The one-dimensional soft-Coulomb model of [Li–He–H–H]³⁺

Four electrons on a continuous line repel by w(r) = 1/√(r² + 0.5625), in atomic units. Fixed nuclei of charges 3, 2, 1 and 1 at x = −3.5, −2, 0.5 and 3.5 attract each with v(x) = −3/√((x + 3.5)² + 0.5625) − 2/√((x + 2)² + 0.5625) − 1/√((x − 0.5)² + 0.5625) − 1/√((x − 3.5)² + 0.5625). E is the lowest singlet. Nuclear repulsion is not included.

Bounds, including those on v, orbital energies and Onsager's cost, are rounded outwards (lower ones down, upper ones up). Gaps and the percentage recovered come from the printed numbers.

Cutting the line at ±10 with Neumann conditions can only lower E, and v ≥ −0.877 outside. With one, two, three or four electrons out there, their repulsion dropped and the rest bounded as below, the energy is at least −11.365 − 0.877 = −12.242, −8.842 − 2 × 0.877 = −10.596, −4.890 − 3 × 0.877 = −7.521 or −4 × 0.877 = −3.508. So a lower bound for |x| < 10 holds on the whole line, up to −12.242.

At the nuclei, v(−3.5) = −4 − 2/√2.8125 − 1/√16.5625 − 1/√49.5625 = −5.580, v(−2) = −3/√2.8125 − 8/3 − 1/√6.8125 − 1/√30.8125 = −5.019, v(0.5) = −3/√16.5625 − 2/√6.8125 − 4/3 − 1/√9.5625 = −3.160 and v(3.5) = −3/√49.5625 − 2/√30.8125 − 1/√9.5625 − 4/3 = −2.443. Inside the cuts, orbitals 1 to 4 have energies of at least −4.890, −3.844, −2.930, −2.473. Dropping w gives E ≥ −2 × 4.890 − 2 × 3.844 = −17.468.

Onsager: w is positive definite, so the four electrons with countercharges 1.6, 1.3, 0.6 and 0.1 at −3.5, −2, 0.5 and 3.5 have energy ≥ 0, self-terms included. In place of their repulsion, v becomes −1.4/√((x + 3.5)² + 0.5625) − 0.7/√((x + 2)² + 0.5625) − 0.4/√((x − 0.5)² + 0.5625) − 0.9/√((x − 3.5)² + 0.5625), at a cost of ½(4 + 1.6² + 1.3² + 0.6² + 0.1²)w(0) + 2.08w(1.5) + 0.78w(2.5) + 0.06w(3) + 0.96w(4) + 0.13w(5.5) + 0.16w(7) ≤ 7.588. The new levels inside the cuts give E ≥ −2 × 2.019 − 2 × 1.396 − 7.588 = −14.418, recovering 72% of w's effect (about 4.22).

A preliminary trial state gives E ≤ −13.23. Bazley's inequality w ≥ P[P(w + c)⁻¹P]⁻¹P − c holds for any projection P and shift c > 0. If P keeps the orbital products with energy under the cutoff −13.23 + 6c, all others stay at or above −13.23, and a finite matrix gives the bound. Projected singly, the pairs in the orbitals (1,1,2,2), even or odd under exchange, would trade means for harmonic means:
pair | number | ⟨w⟩ | 1/⟨1/(w + 0.05)⟩ − 0.05
(1,1) even | 1 | 0.974 | 0.881
(1,2) odd | 3 | 0.789 − 0.161 ≈ 0.628 | 0.565
(1,2) even | 1 | 0.789 + 0.161 ≈ 0.950 | 0.839
(2,2) even | 1 | 0.779 | 0.619
First order is about −17.468 + 0.974 + 3 × 0.628 + 0.950 + 0.779 ≈ −12.881. The cutoff −12.93 keeps 66 singlets and gives −13.286. The best trial state's main configurations in the first eight orbitals have these uncertified weights.
orbitals | energy | in that matrix's lowest state | in the best trial state
(1,1,2,2) | −2 × 4.890 − 2 × 3.844 = −17.468 | 0.5558 | 0.5441
(1,1,2,3) | −2 × 4.890 − 3.844 − 2.930 = −16.554 | 0.2300 | 0.2339
(1,1,2,4) | −2 × 4.890 − 3.844 − 2.473 = −16.097 | 0.1703 | 0.1737
(1,2,2,3) | −4.890 − 2 × 3.844 − 2.930 = −15.508 | 0.0247 | 0.0248
(1,1,3,4) | −2 × 4.890 − 2.930 − 2.473 = −15.183 | 0.0038 | 0.0044
(1,2,3,3) | −4.890 − 3.844 − 2 × 2.930 = −14.594 | 0.0033 | 0.0040
(1,2,3,4) | −4.890 − 3.844 − 2.930 − 2.473 = −14.137 | 0.0015 | 0.0019
all others | – | 0.0106 | 0.0132

Rayleigh–Ritz with walls at ±10 gives upper bounds, and gaps are relative to w's effect, 4.22.
c | cutoff | Neumann states | lower | upper | gap | time
0.05 | −12.93 | 66 | −13.286 | −13.240 | 1.1% | 90 ms
0.3 | −11.43 | 197 | −13.261 | −13.244 | 0.40% | 0.15 s
0.7 | −9.03 | 815 | −13.2504 | −13.2454 | 0.12% | 0.62 s
At the fixed cutoff −11.43, c = 0.015 gives −13.269, c = 0.15 gives −13.265, c = 0.3 gives −13.261 and c = 0.33 gives only the omitted states' −11.43 − 6 × 0.33 = −13.41. Altogether −13.2504 ≤ E ≤ −13.2454.

Moving the four nuclei gives:
spacings | nuclear repulsion | that plus E
0.5, 1.5, 2 | 11.0175 | [−4.9822, −4.9752]
1, 2, 2.5 | 8.0685 | [−6.4242, −6.4182]
1.5, 2.5, 3 | 6.19094 | [−7.0595, −7.0544]
2, 3, 3.5 | 4.9857 | [−7.3149, −7.3066]
3, 4, 4.5 | 3.5718 | [−7.501, −7.484]
The total falls at each step outwards.